The one-dimensional soft-Coulomb model of [He–He–H]⁺

Four electrons on a continuous line repel by w(r) = 1/√(r² + 0.25), in atomic units. Fixed nuclei of charges 2, 2 and 1 at x = −2.75, −1.25 and 2.75 attract each with v(x) = −2/√((x + 2.75)² + 0.25) − 2/√((x + 1.25)² + 0.25) − 1/√((x − 2.75)² + 0.25). E is the lowest singlet. Nuclear repulsion is not included.

Bounds, including those on v and orbital energies, are rounded outwards (lower ones down, upper ones up). Gaps come from the printed numbers.

Cutting the line at ±9 with Neumann conditions can only lower E, and v ≥ −0.662 outside. With one, two, three or four electrons out there, their repulsion dropped and the rest bounded as below, the energy is at least −10.130 − 0.662 = −10.792, −8.167 − 2 × 0.662 = −9.491, −4.649 − 3 × 0.662 = −6.635 or −4 × 0.662 = −2.648. So a lower bound for |x| < 9 holds on the whole line, up to −10.792.

At the nuclei, v(−2.75) = −4 − 2/√2.5 − 1/√30.5 = −5.446, v(−1.25) = −2/√2.5 − 4 − 1/√16.25 = −5.513 and v(2.75) = −2/√30.5 − 2/√16.25 − 2 = −2.858. Inside the cuts, orbitals 1 to 6 have energies of at least −4.649, −3.643, −2.255, −2.058, −1.566, −1.145. Dropping w gives E ≥ −2 × 4.649 − 2 × 3.643 = −16.584.

A preliminary trial state gives E ≤ −11.48. Bazley's inequality w ≥ P[P(w + c)⁻¹P]⁻¹P − c holds for any projection P and shift c > 0. If P keeps the orbital products with energy under the cutoff −11.48 + 6c, all others stay at or above −11.48, and a finite matrix gives the bound. Projected singly, the pairs in the orbitals (1,1,2,2), even or odd under exchange, would trade means for harmonic means:
pair | number | ⟨w⟩ | 1/⟨1/(w + 0.05)⟩ − 0.05
(1,1) even | 1 | 1.227 | 1.019
(1,2) odd | 3 | 1.037 − 0.316 ≈ 0.721 | 0.634
(1,2) even | 1 | 1.037 + 0.316 ≈ 1.353 | 1.160
(2,2) even | 1 | 1.018 | 0.735
First order is about −16.584 + 1.227 + 3 × 0.721 + 1.353 + 1.018 ≈ −10.823. The cutoff −11.18 keeps 76 singlets and gives −11.598. The best trial state's main configurations in the first eight orbitals have these uncertified weights.
orbitals | energy | in that matrix's lowest state | in the best trial state
(1,1,2,4) | −2 × 4.649 − 3.643 − 2.058 = −14.999 | 0.7546 | 0.7424
(1,1,2,3) | −2 × 4.649 − 3.643 − 2.255 = −15.196 | 0.1553 | 0.1526
(1,2,3,4) | −4.649 − 3.643 − 2.255 − 2.058 = −12.605 | 0.0148 | 0.0196
(1,1,2,5) | −2 × 4.649 − 3.643 − 1.566 = −14.507 | 0.0190 | 0.0181
(1,1,2,2) | −2 × 4.649 − 2 × 3.643 = −16.584 | 0.0166 | 0.0151
(1,1,4,5) | −2 × 4.649 − 2.058 − 1.566 = −12.922 | 0.0102 | 0.0132
(1,1,2,6) | −2 × 4.649 − 3.643 − 1.145 = −14.086 | 0.0067 | 0.0066
all others | – | 0.0228 | 0.0324

Rayleigh–Ritz with walls at ±9 gives upper bounds, and gaps are relative to w's effect, 5.09.
c | cutoff | Neumann states | lower | upper | gap | time
0.05 | −11.18 | 76 | −11.60 | −11.48 | 2.4% | 80 ms
0.3 | −9.68 | 208 | −11.544 | −11.489 | 1.1% | 0.12 s
0.7 | −7.28 | 754 | −11.517 | −11.495 | 0.43% | 0.42 s
So −11.517 ≤ E ≤ −11.495. Removing electrons in turn (the least spin is lowest, by Lieb–Mattis) leaves [He–He–H]²⁺ in [−10.1245, −10.1153], costing 1.3705 to 1.4017, then [He–He–H]³⁺ in [−8.16615, −8.16613], costing 1.94915 to 1.95837, then [He–He–H]⁴⁺ in [−4.64875, −4.64873], costing 3.51738 to 3.51742.

Moving the three nuclei gives:
spacings | nuclear repulsion | that plus E
0.5, 3 | 4w(0.5) + 2w(3) + 2w(3.5) = 6.8801 | [−6.703, −6.671]
1, 3.5 | 4w(1) + 2w(3.5) + 2w(4.5) = 4.5851 | [−7.888, −7.861]
1.5, 4 | 4w(1.5) + 2w(4) + 2w(5.5) = 3.3881 | [−8.129, −8.106]
2, 4.5 | 4w(2) + 2w(4.5) + 2w(6.5) = 2.6888 | [−8.123, −8.093]
3, 5.5 | 4w(3) + 2w(5.5) + 2w(8.5) = 1.9122 | [−8.118, −8.054]